A rational local energy for a Hulthén potential with exponential terms

(a) A particle in three dimensions has H = −∇² + V with V = −10/(e^r − 1) + 6e^(−r) (ħ²/2m = 1). E₀ is its lowest energy. Bound E₀ by Barta's inequality, with a polynomial factor in the positive function, and by a trial state.
(b) As in (a), with V = −16/(e^r − 1) + 6e^(−r).

Bounds are rounded outwards (lower ones down, upper ones up). Gaps and percentages come from the rounded numbers as printed.

(a) The ground state has no node, so work among s states. On u = rψ, with u(0) = 0, H acts as −u″ + Vu. Put z = 1 − e^(−r) ∈ (0, 1), so that z′ = 1 − z and V = −10/z + 16 − 6z.

If u > 0 and U = Hu/u, the energy of any gu is ∫u²(g′² + Ug²), so E₀ ≥ inf U.

Take u = φ = z e^(−9r/2). Then
  u′/φ = 1/z − 11/2
  u″/φ = 121/4 − 10/z
  U = −57/4 − 6z
  U + 81/4 = 6 − 6z = 6(1 − z) ≥ 0
so E₀ ≥ −81/4 = −20.25.

Take u = (1 − z/2)φ with φ = z e^(−4r). Then
  u′/φ = 1/z − 6 + 3z
  u″/φ = −10/z + 36 − 18z
  U = (−15 + 4z + 3z²)/(1 − z/2)
  (2 − z)(U + 248/15) = 46/15 − 128z/15 + 6z² = 6(z − 32/45)² + 22/675 ≥ 0
so E₀ ≥ −248/15 > −16.5334.

Upper bound, from the last function. Averaging over the normalized φ², ⟨zⁿ⁺¹⟩/⟨zⁿ⟩ = (n + 3)/(n + 11), so ⟨1/z²⟩ = 45, ⟨1/z⟩ = 5, ⟨z⟩ = 3/11, ⟨z²⟩ = 1/11 and ⟨z³⟩ = 5/143. Then
  norm = ⟨1 − z + z²/4⟩ = 1 − 3/11 + 1/44 = 3/4
  kinetic = ⟨1/z² − 12/z + 42 − 36z + 9z²⟩ = 45 − 60 + 42 − 108/11 + 9/11 = 18
  potential = ⟨−10/z + 26 − 49z/2 + 10z² − 3z³/2⟩ = −50 + 26 − 147/22 + 10/11 − 15/286 = −4265/143
and E₀ ≤ (18 − 4265/143)/(3/4) = −6764/429 < −15.7668.

So −16.5334 ≤ E₀ ≤ −15.7668, a gap of 4.9% of the binding energy. Numerically (uncertified) E₀ ≈ −15.77035. On the same scale the lower bounds −20.2500 and −16.5334 miss it by 28% and 4.8%, and the upper by 0.023%.

(b) Put z = 1 − e^(−r) ∈ (0, 1), so that z′ = 1 − z and V = −16/z + 22 − 6z.

Take u = φ = z e^(−15r/2). Then
  u′/φ = 1/z − 17/2
  u″/φ = 289/4 − 16/z
  U = −201/4 − 6z
  U + 225/4 = 6 − 6z = 6(1 − z) ≥ 0
so E₀ ≥ −225/4 = −56.25.

Take u = (1 − z/2)φ with φ = z e^(−7r). Then
  u′/φ = 1/z − 9 + 9z/2
  u″/φ = −16/z + 81 − 81z/2
  U = (−51 + 47z/2 + 3z²)/(1 − z/2)
  (2 − z)(U + 1491/29) = 24/29 − 128z/29 + 6z² = 6(z − 32/87)² + 40/2523 ≥ 0
so E₀ ≥ −1491/29 > −51.4138.

Upper bound, from the last function. Averaging over the normalized φ², ⟨zⁿ⁺¹⟩/⟨zⁿ⟩ = (n + 3)/(n + 17), so ⟨1/z²⟩ = 120, ⟨1/z⟩ = 8, ⟨z⟩ = 3/17, ⟨z²⟩ = 2/51 and ⟨z³⟩ = 10/969. Then
  norm = ⟨1 − z + z²/4⟩ = 1 − 3/17 + 1/102 = 5/6
  kinetic = ⟨1/z² − 18/z + 90 − 81z + 81z²/4⟩ = 120 − 144 + 90 − 243/17 + 27/34 = 105/2
  potential = ⟨−16/z + 38 − 32z + 23z²/2 − 3z³/2⟩ = −128 + 38 − 96/17 + 23/51 − 5/323 = −92260/969
and E₀ ≤ (105/2 − 92260/969)/(5/6) = −16555/323 < −51.2538.

So −51.4138 ≤ E₀ ≤ −51.2538, a gap of 0.31% of the binding energy. Numerically (uncertified) E₀ ≈ −51.25396. On the same scale the lower bounds −56.2500 and −51.4138 miss it by 9.7% and 0.31%, and the upper by 0.00031%.